From density inequalities to an energy bound: Sn⁷⁺

Sn⁷⁺ (technetium-like tin) has 43 electrons and a fixed nucleus, with H = Σᵢ(−½∇ᵢ² − 50/rᵢ) + W (continuum, nonrelativistic, atomic units), where W sums 1/rᵢⱼ over 903 pairs. A state with density ρ has kinetic energy T ≥ K∫ρ^(5/3) with K = 2.235 (Lieb–Thirring, with Frank, Hundertmark, Jex and Nam's constant), and ⟨W⟩ ≥ D(ρ) − C∫ρ^(4/3) with C = 1.68 (Lieb–Oxford), where D is the Hartree energy. Use them to bound Sn⁷⁺'s lowest energy E.

Bounds are rounded outwards (lower ones down, upper ones up). Gaps and percentages come from the printed numbers.

The Hartree–Fock determinant [Kr] 4d⁷ ⁴F gives E ≤ −6009. It has T = 6009 against K∫ρ^(5/3) = 4428, and a repulsion 155 below its Hartree energy against the allowance C∫ρ^(4/3) = 336 (ρ spherically averaged). So Lieb–Thirring gives away 1581, or 26% of T, and Lieb–Oxford 181.

Without W, Lieb–Thirring gives E ≥ −1.471 × 50² × 43^(1/3) ≥ −12884, where the exact shells give −50²(2/2 + 8/8 + 18/18 + 15/32) ≥ −8672. To keep W, use D(ρ) ≥ ∫Vρ − D(σ), which drops D(ρ − σ) ≥ 0. Here σ is a sum of Gaussians of charges q and radii a, with the potential V = Σq erf(r/a)/r. Then E ≥ 43μ − D(σ) + ∫min[Kρ^(5/3) − Cρ^(4/3) − (50/r − V + μ)ρ], minimized over ρ at each point. With (q, a) = (0.86, 0.01), (5.2, 0.048), (15.1, 0.16), (21.4, 0.45) and μ = −6.6, E ≥ −9530. That is still 858 below the bare shells.

Instead, apply Lieb–Thirring only to a share ε of T, just to tame the concave term, and keep the rest exact. As f(ρ) = εKρ^(5/3) − Cρ^(4/3) ≥ −C²ρ/(4εK), that costs about εT + 43C²/(4εK) = 6009ε + 13.6/ε, which suggests ε ≈ 0.048. The full bound is best at ε = 0.046, which leaves 43 electrons in h = −0.477∇² − 50/r + V − C²/(0.184K), a shift of about 6.86. Then (q, a) = (1.3, 0.018), (6.1, 0.074), (17.8, 0.24), (17.7, 0.75) gives D(σ) ≤ 2292.92 (the unrounded sum of self-energies near 37.5, 201, 527, 167 and cross terms near 117, 108, 34.6, 488, 162, 451) and, per electron, the lower bounds 1s² −1071.17, 2s² −164.65, 2p⁶ −153.97, 3s² −39.21, 3p⁶ −34.97, 3d¹⁰ −27.23, 4s² −14.58, 4p⁶ −13.19, 4d⁷ −10.89, so E ≥ −4140.53 − 2292.92 ≥ −6434.

A better line under f is a tangent to its convex envelope g, taken at the local value of σ: f(ρ) ≥ g(σ) + g′(σ)(ρ − σ). For ε = 0.066, g = f above ρ = (C/(2εK))³ = 185, where the determinant has about 10 electrons. Now h = −0.467∇² − 50/r + V + g′(σ), with (q, a) = (0.18, 0.0091), (1.3, 0.021), (5.9, 0.077), (17.4, 0.23), (18.4, 0.74). The tables give its terms at a few radii (adding V's parts as rounded), and then its filled levels beside the unscreened ones.

r | σ | V | g′(σ)
0.02 | 13000 | 9 + 53 + 85 + 85 + 28 = 260 | 83.3
0.05 | 1860 | 4 + 26 + 76 + 84 + 28 = 218 | 9.64
0.1 | 650 | 2 + 13 + 55 + 80 + 28 = 178 | −0.956
0.2 | 131 | 0.9 + 6.5 + 29.5 + 68.0 + 27.4 = 132.3 | −4.78
0.5 | 7.44 | 0.4 + 2.6 + 11.8 + 34.7 + 24.3 = 73.8 | −4.78
1 | 1.31 | 0.2 + 1.3 + 5.9 + 17.4 + 17.4 = 42.2 | −4.78
2 | 0.00548 | 0.09 + 0.65 + 2.95 + 8.70 + 9.20 = 21.59 | −4.78

subshell | electrons | −50²/(1.868n²) | determinant's orbital energy | level ≥
1s | 2 | −1338 | −1045 | −1014.67
2s | 2 | −335 | −161 | −157.81
2p | 6 | −335 | −151 | −149.00
3s | 2 | −149 | −35.7 | −36.48
3p | 6 | −149 | −31.3 | −32.67
3d | 10 | −149 | −23.3 | −25.43
4s | 2 | −83.6 | −9.33 | −12.24
4p | 6 | −83.6 | −7.73 | −10.93
4d | 7 | −83.6 | −5.15 | −8.71

With D(σ) ≤ 2332.79 (the unrounded sum of self-energies near 1.42, 32.1, 180, 525, 183 and cross terms near 11.5, 15.5, 15.4, 5.05, 108, 111, 36.5, 478, 165, 466) and ∫[σg′(σ) − g(σ)] ≤ 111.91, E ≥ −3913.27 − 2332.79 − 111.91 ≥ −6358. Other shares, with σ refitted, give:

ε | constant shift: E ≥ | tangent: E ≥ | gain
0.02 | −6654 | −6650 | 4
0.03 | −6490 | −6472 | 18
0.1 | −6643 | −6384 | 259
0.3 | −8411 | −6736 | 1675

Evaluating each step in the determinant splits the gap (uncertified):

step | constant, ε = 0.046 | tangent, ε = 0.066
Lieb–Oxford | 181 | 181
Lieb–Thirring on εT | 73 | 104
replacing f by a line | 163 | 59
D(ρ − σ) | 1 | 1
the rest (orbital relaxation, mesh and rounding) | 7 | 4

The pointwise, constant and tangent bounds miss the determinant by 59%, 7.1% and 5.8% of its energy. In the last, Lieb–Oxford causes 52% of the gap. The bound −6358 closes 87% of the bare shells' gap. Onsager's smearing, which needs no share of T, gives the best bound, E ≥ −6155. The pointwise, constant and tangent bounds took 0.7, 1 and 5 seconds, but the constant one started from the σ of Onsager's bound, which took 3.